Barta bounds for the even (2,3) level of charges 2 and 1 in a plane at R = 15

An electron in ℝ² has H = −½Δ − 2/r_A − 1/r_B in atomic units, with A and B fixed 15 apart. With ξ = (r_A+r_B)/15 and η = (r_B−r_A)/15, the even (2,3) state is f(ξ)g(η), where f has 2 nodes and g has 3 nodes. We enclose its energy E without any integral.

Bounds are rounded outwards (lower ones down, upper ones up). Gaps come from the printed bounds.

For E = −(2/225)p², 2r_Ar_B(H−E) acts on fg as the sum of
X = −(ξ²−1)∂² − ξ∂ + p²(ξ²−1) − 45ξ and Y = −(1−η²)∂² + η∂ + p²(1−η²) − 15η.
X's third eigenvalue α and Y's fourth β grow with p and cancel at this level, so α + β ≥ 0 at some p proves E ≥ −(2/225)p². Barta's inequality, applied between the nodes, keeps them within the ranges of Xf/f and Yg/g for trial functions with the right numbers of nodes. These ratios have poles unless Xf and Yg vanish at the nodes.

From below, take p = 4.27, t = (ξ−1)/(ξ+1) in [0,1), and f = (ξ+1)^(4.77) e^(−4.27ξ)h(t). Then Xf/f has the term (8.54×5.27 − 45)ξ ≥ 0.0058, and the rest is −43.1208 − 20.3679t − [t(1−t)²h″ + (0.5 − 9.54t − 8.04t²)h′]/h. Put h = (t−0.0242)(t−0.1891)exp(∫v dt) with v ≈ 0.3254 + 0.0528t, which makes Xf vanish at 0.0242 and 0.1891. That makes the rest
−19.9782 − 1.0746t + 2.5002t² + 0.1204t³ − 0.0288t⁴ − 0.0028t⁵,
whose turning and end values are −19.9782 at t = 0, −20.0926 at 0.21 and −18.4638 at 1. Adding the ξ term's 0.0058, α ≥ −20.087.
Put g = (η+0.828)(η−0.652)(η−0.965)exp(∫v dη) with v = ℓ + (η+0.828)(η−0.652)(η−0.965)(0.285), where ℓ ≈ 2.1647 + 1.9868η − 0.8795η² has the least degree that makes Yg vanish at −0.828, 0.652 and 0.965. Then Yg/g = 18.2329 − 15η − 18.2329η² − (1−η²)(7.1355 + 6.0474η − 1.0696η² − 2.6231η³ + 2.2368η⁴ − 0.6295η⁵ + 0.0812η⁶) + η(2.3132 + 1.7846η − 1.1044η² + 0.285η³) − (−9.3315 − 18.7084η − 8.4186η² + 6.1764η³ − 1.71η⁴), the last bracket coming from differentiating the factor (η+0.828)(η−0.652)(η−0.965). That is
20.4289 − 0.0259η + 0.1753η² + 1.3897η³ − 1.3114η⁴ − 1.9936η⁵ + 2.1556η⁶ − 0.6295η⁷ + 0.0812η⁸,
whose turning and end values are 22.7889 at η = −1, 20.3111 at −0.59, 20.4319 at −0.12, 20.4282 at 0.05, 20.5373 at 0.63 and 20.2705 at 1. So β ≥ 20.270, α + β ≥ 0.183, and E ≥ −(2/225)(4.27)² ≥ −0.1621. Here and below, coefficients are shown rounded, but each step and value uses the exact ones.

From above, take p = 4.24, and f = (ξ+1)^(4.8066) e^(−4.24ξ)h(t). Then Xf/f has the term (8.48×5.3066 − 45)ξ ≤ −0.000032, and the rest is −43.1633 − 20.7001t − [t(1−t)²h″ + (0.5 − 9.3468t − 8.1132t²)h′]/h. Put h = (t−0.02468)(t−0.19156)exp(∫v dt) with v ≈ 0.3634 − 0.0680t, which makes Xf vanish at 0.02468 and 0.19156. That makes the rest
−20.4755 − 0.1392t + 0.5213t² − 0.4474t³ + 0.0587t⁴ − 0.0046t⁵,
whose turning and end values are −20.4755 at t = 0, −20.4862 at 0.17, −20.4576 at 0.71 and −20.4867 at 1. Adding the ξ term's −0.000032, α ≤ −20.457.
Put g = (η+0.7385)(η−0.6529)(η−0.9651)exp(∫v dη) with v = ℓ + (η+0.7385)(η−0.6529)(η−0.9651)(0.2196), where ℓ ≈ 2.1982 + 1.7784η − 0.7177η² has the least degree that makes Yg vanish at −0.7385, 0.6529 and 0.9651. Then Yg/g = 17.9776 − 15η − 17.9776η² − (1−η²)(6.9463 + 5.7896η − 0.7951η² − 2.0034η³ + 1.5563η⁴ − 0.4000η⁵ + 0.0482η⁶) + η(2.3004 + 1.6543η − 0.9109η² + 0.2196η³) − (−9.3640 − 18.6646η − 7.8421η² + 5.0789η³ − 1.3176η⁴)
= 20.3954 + 0.1754η − 0.7398η² + 1.8033η³ − 0.8141η⁴ − 1.6034η⁵ + 1.5080η⁶ − 0.4000η⁷ + 0.0482η⁸,
whose turning and end values are 20.4224 at η = −1, 19.5304 at −0.77, 20.4568 at 0.68 and 20.3730 at 1. So β ≤ 20.457, α + β ≤ 0, and E ≤ −(2/225)(4.24)² ≤ −0.15980.

At p = 4.27, α's floor −20.087 becomes −39.39 with the node 0.0242 at 0.0142, −377.66 with the node 0.0242 at 0.0342, −131.10 with the node 0.1891 at 0.1791 and −22.87 with the node 0.1891 at 0.1991. At p = 4.27, β's floor 20.270 becomes 20.17 with the node −0.828 at −0.878, 19.79 with the node −0.828 at −0.778, 14.78 with the node 0.652 at 0.602, 8.42 with the node 0.652 at 0.702, −45.52 with the node 0.965 at 0.915 and 20.08 without the coefficient 0.285. Without (ξ+1)^(4.77), Xf/f would fall like −40.73ξ and give no bound.

Tuning p, the nodes and the polynomials in the two exponents, of the listed degrees in t and η, gives these bounds on E. It starts from a fit to the finite-difference results below. The slack is how far the floors lie under α and β at the true p.
degrees | lower | upper | gap/(−E) | slack under α, β | time
2, 3 | −0.1609 | −0.1595 | 0.87% | 0.006, 0.2 | 0.1 s
2, 4 | −0.16076 | −0.16003 | 0.46% | 0.006, 0.1 | 0.1 s
3, 5 | −0.16038 | −0.16009 | 0.18% | 3×10⁻⁵, 0.04 | 0.2 s
3, 6 | −0.160240 | −0.160201 | 0.024% | 3×10⁻⁵, 0.006 | 0.1 s
4, 7 | −0.160235 | −0.160203 | 0.020% | 6×10⁻⁶, 0.005 | 0.2 s
5, 9 | −0.1602169 | −0.1602153 | 0.0010% | <10⁻⁶, 0.0002 | 0.2 s
6, 11 | −0.16021644 | −0.16021606 | 0.00024% | <10⁻⁶, 6×10⁻⁵ | 0.3 s

Finite differences, uncertified, give E ≈ −0.160216 and α = −β ≈ −20.40, with f vanishing at t ≈ 0.025 and 0.191 and g vanishing at η ≈ −0.752, 0.653 and 0.965.